Weighted clusters for the spin-1/2 Heisenberg model on a 3/8-depleted body-centred cubic lattice, J = (1, 0.3, 1)

Spins 1/2 sit on an infinite body-centred cubic lattice with 3/8 of its sites removed. Its 3D cell has five sites (A1, A2, B1, B2, C), and B2(0,−1,0) is B2 shifted by (0,−1,0) cells. Each cell's twelve bonds form three symmetry classes:
class 1, J₁ = 1: A1–B2, A1–B2(0,−1,0), A2–B1, A2–B1(−1,0,0) (making chains)
class 2, J₂ = 0.3: A1–B1, A1–B1(−1,0,0), A2–B2, A2–B2(0,−1,0) (making chains)
class 3, J₃ = 1: A1–C, A1–C(−1,0,0), A2–C(0,0,1), A2–C(0,1,1) (making sheets)
H = Σ J Sᵢ·Sⱼ counts each bond once, with ħ = 1. Bound the ground-state energy per site, e.

Bounds are rounded outwards (lower ones down, upper ones up). Unless stated otherwise, gaps and percentages come from the printed numbers.

Let c₁, c₂, c₃ be the means of ⟨S·S⟩ over each class. Then e = 0.8 c₁ + 0.24 c₂ + 0.8 c₃. Adding angular momenta shows 2c₁ + 2c₃ ≥ −3/2 on a four-arm star (A1, B2, C, B2(0,−1,0), C(−1,0,0)) and 2c₁ + 2c₂ + 2c₃ ≥ −2 on a six-arm star (A1, B1, B2, C, B1(−1,0,0), B2(0,−1,0), C(−1,0,0)). Multiplying by 0.28 and 0.12 and summing gives e ≥ −0.6600.

Any state bounds e from above. These repeat a unit along the given cell vectors, perhaps with commuting or disjoint gates on top, so that interval arithmetic can evaluate them on the infinite lattice.
optimized unit | repeated by | e ≤
five unentangled spins | (1,0,0) (0,1,0) (0,0,1) | −0.46 + 10⁻⁶
five spins with 12 commuting gates exp(−iθSᶻSᶻ), one a bond, in local axes | (1,0,0) (0,1,0) (0,0,1) | −0.5816
one 16-site and one 4-site cluster | (2,0,0) (1,0,1) (0,2,0) | −0.5498
one 16-site and one 4-site cluster joined by five 4-site gates | (2,0,0) (1,0,1) (0,2,0) | −0.5832

For Anderson's cluster bound, spread one cell's total couplings, 4 for c₁, 1.2 for c₂ and 4 for c₃, over the matching terms in a cluster, to make an operator W. Averaged over its symmetry copies, ⟨W⟩ = 5e in the ground state, so e ≥ λ/5 for its lowest eigenvalue λ. The weights can be tuned, and other terms added with weights that cancel over equivalent places, since neither changes that average. These are six of 50 clusters tried with tuned weights, each the best trade-off of bound and simplicity in its size range, except V, picked as a weaker contrast:
I, a class-3 bond with four of its eight neighbours: A1, C, B1, C(−1,0,0), B2, B2(0,−1,0)
II, A1 with its six neighbours and one further site: A1, B1, B1(−1,0,0), A2, B2, B2(0,−1,0), C, C(−1,0,0)
III, A1 with its six neighbours and four further sites: A1, B1, B1(−1,0,0), B2, B2(0,−1,0), C, C(−1,0,0), A1(1,0,0), A1(−1,0,0), A1(0,1,0), A1(0,−1,0)
IV, A1 with its six neighbours and six further sites: A1, B2(0,−1,0), B1, B1(−1,0,0), B2, A2, C, C(−1,0,0), A1(0,−1,0), A1(1,0,0), A1(−1,0,0), A2(0,−1,−1), A2(−1,−1,−1)
V, C with its four neighbours and eight further sites: C, A1, A1(1,0,0), A2(0,0,−1), A2(0,−1,−1), B1(1,0,0), B1(−1,0,0), B2(0,0,−1), B2(0,−2,−1), A2, A1(0,0,−1), A2(1,0,0), A1(0,−1,−1)
VI, A1 with its six neighbours and nine further sites: A1, B1, B1(−1,0,0), A2, B2, B2(0,−1,0), C, C(−1,0,0), A1(1,0,0), A1(−1,0,0), A1(0,1,0), A1(0,−1,0), A2(0,0,−1), A2(−1,0,−1), A2(0,−1,−1), A2(−1,−1,−1)

The table has certified lower bounds on e, with the number of free weights in brackets. The gap is from a row's best bound to the best trial state's energy, relative to that energy's magnitude, 0.5832.
cluster | sites | bonds by class | equal weights | tuned weights | added pair terms | added four-site terms | gap | seconds
I | 6 | 2+1+2 | −0.6504 | −0.6504 (1) | −0.6504 (2) | −0.6504 (5) | 12% | <0.1
II | 8 | 4+4+2 | −0.7022 | −0.6427 (2) | −0.6427 (3) | −0.6427 (9) | 10% | 0.2
III | 11 | 4+4+4 | −0.8054 | −0.6405 (3) | −0.6398 (4) | −0.6397 (5) | 9.7% | 0.4
IV | 13 | 5+6+6 | −0.7508 | −0.6386 (8) | −0.6371 (17) | not run | 9.2% | 2
V | 13 | 4+4+4 | −0.9117 | none free | none free | none free | 56% | 0.2
VI | 16 | 6+6+8 | −0.7178 | −0.6310 (6) | −0.6256 (15) | not run | 7.3% | 27
On VI, tuned weights close 64% of the gap from −0.7178 and added pair terms 4.0%. The 11 sites of III beat the 13 of V by 0.272.

Number the sites of VI from 1 to 16. Each row's terms share its weight evenly.
for | terms | equal weight | mean in a ground state of that W | tuned weight
c₁ | 1–5, 1–6 | 4/3 | −0.294 | 3.5
c₁ | 2–4, 3–4 | 4/3 | −0.480 | 0.1
c₁ | 5–11, 6–12 | 4/3 | −0.634 | 0.4
c₂ | 1–2, 1–3 | 0.4 | −0.263 | 1.3
c₂ | 2–9, 3–10 | 0.4 | −0.309 | −0.1
c₂ | 4–5, 4–6 | 0.4 | −0.131 | 0
c₃ | 1–7, 1–8 | 1 | −0.243 | 3.1
c₃ | 7–9, 8–10 | 1 | −0.380 | 0.3
c₃ | 7–13, 7–15, 8–14, 8–16 | 2 | −0.404 | 0.6
Equal weights let c₁ be −0.634 on 5–11 but −0.294 on the equivalent 1–5. Tuning gives these two terms the weights 0.20 and 1.8, and both means become −0.385 in a mixture of the tuned W's lowest states. For total Sᶻ = 0, 1, 2, 3, 4, W's lowest levels are −3.1561, −3.1561, −3.1561, −3.0884, −2.9866, and no other sector goes below the least of them. With these rounded weights, interval Cholesky factorization proves W ≥ −3.1561, so e ≥ −0.6313. The table's −0.6310 comes from a separate certificate, with the weights tuned to seven decimals.

That optimum still tells apart operators that the lattice makes equivalent. Added terms equalize the sets (a), (b) and (c) in turn, each the best of up to four tried, using four of the nine further free weights.
set | added terms | mean just before its turn | weight
(a) | S·S on 1–13, 1–14, 1–15, 1–16 | 0.202 | −0.5
(a) | S·S on 9–13, 9–15, 10–14, 10–16 | 0.248 | 0.31
(a) | S·S on 11–13, 11–14, 12–15, 12–16 | 0.239 | 0.19
(b) | S·S on 1–9, 1–10 | 0.189 | −0.15
(b) | S·S on 13–15, 14–16 | 0.250 | 0.15
(c) | S·S on 9–14, 9–16, 10–13, 10–15 | 0.208 | −0.07
(c) | S·S on 11–15, 11–16, 12–13, 12–14 | 0.229 | 0.07
The nine earlier weights are now 3.44, 0.12, 0.44, 1.19, −0.03, 0.04, 2.87, 0.39, 0.74. With this rounding, W ≥ −3.1323, so e ≥ −0.6265, a gain of 0.0048. With unrounded weights, the three steps bring 67%, 29% and 4% of the gain. The table's −0.6256 comes from a separate certificate, with all 15 free weights tuned to seven decimals.

The best lower bound is the table's entry for VI with added pair terms, whose certificate isn't printed. So −0.6256 ≤ e ≤ −0.5832, which is 0.1232 to 0.1656 below the unentangled state's −0.46. Quantum Monte Carlo on 1280 sites at temperature 1/40 gives an uncertified −0.5941 ± 0.0001, 74% of the way from the lower bound to the upper.
uncertified mean | optimum of cluster VI | best trial state | difference × coefficient in e
c₁ | −0.3825 | −0.3672 | 0.0122
c₂ | −0.2367 | −0.1812 | 0.0133
c₃ | −0.3284 | −0.3075 | 0.0167
The last column adds up to 0.0422, which differs from cluster VI's gap of 0.0424 owing to rounding.

Retuning cluster IV, without added terms, at other values of J₃ gives these bounds, beside its uncertified means:
J₃ | e ≥ | c₁ | c₂ | c₃
0.25 | −0.4570 | −0.45 | −0.22 | −0.22
0.5 | −0.5084 | −0.42 | −0.23 | −0.29
0.75 | −0.5702 | −0.40 | −0.23 | −0.33
1.25 | −0.7109 | −0.36 | −0.22 | −0.37
1.5 | −0.7856 | −0.35 | −0.22 | −0.38
2 | −0.9390 | −0.33 | −0.21 | −0.39
Used as a trial state at another J₃, the original ground state has energy e + (0.8 c₃)(J₃ − 1), which can't be below that row's bound. Since e ≤ −0.5832, J₃ = 2 gives c₃ ≥ (−0.9390 + 0.5832)/0.8 ≥ −0.445 and J₃ = 0.25 gives c₃ ≤ (−0.4570 + 0.5832)/(−0.6) ≤ −0.210.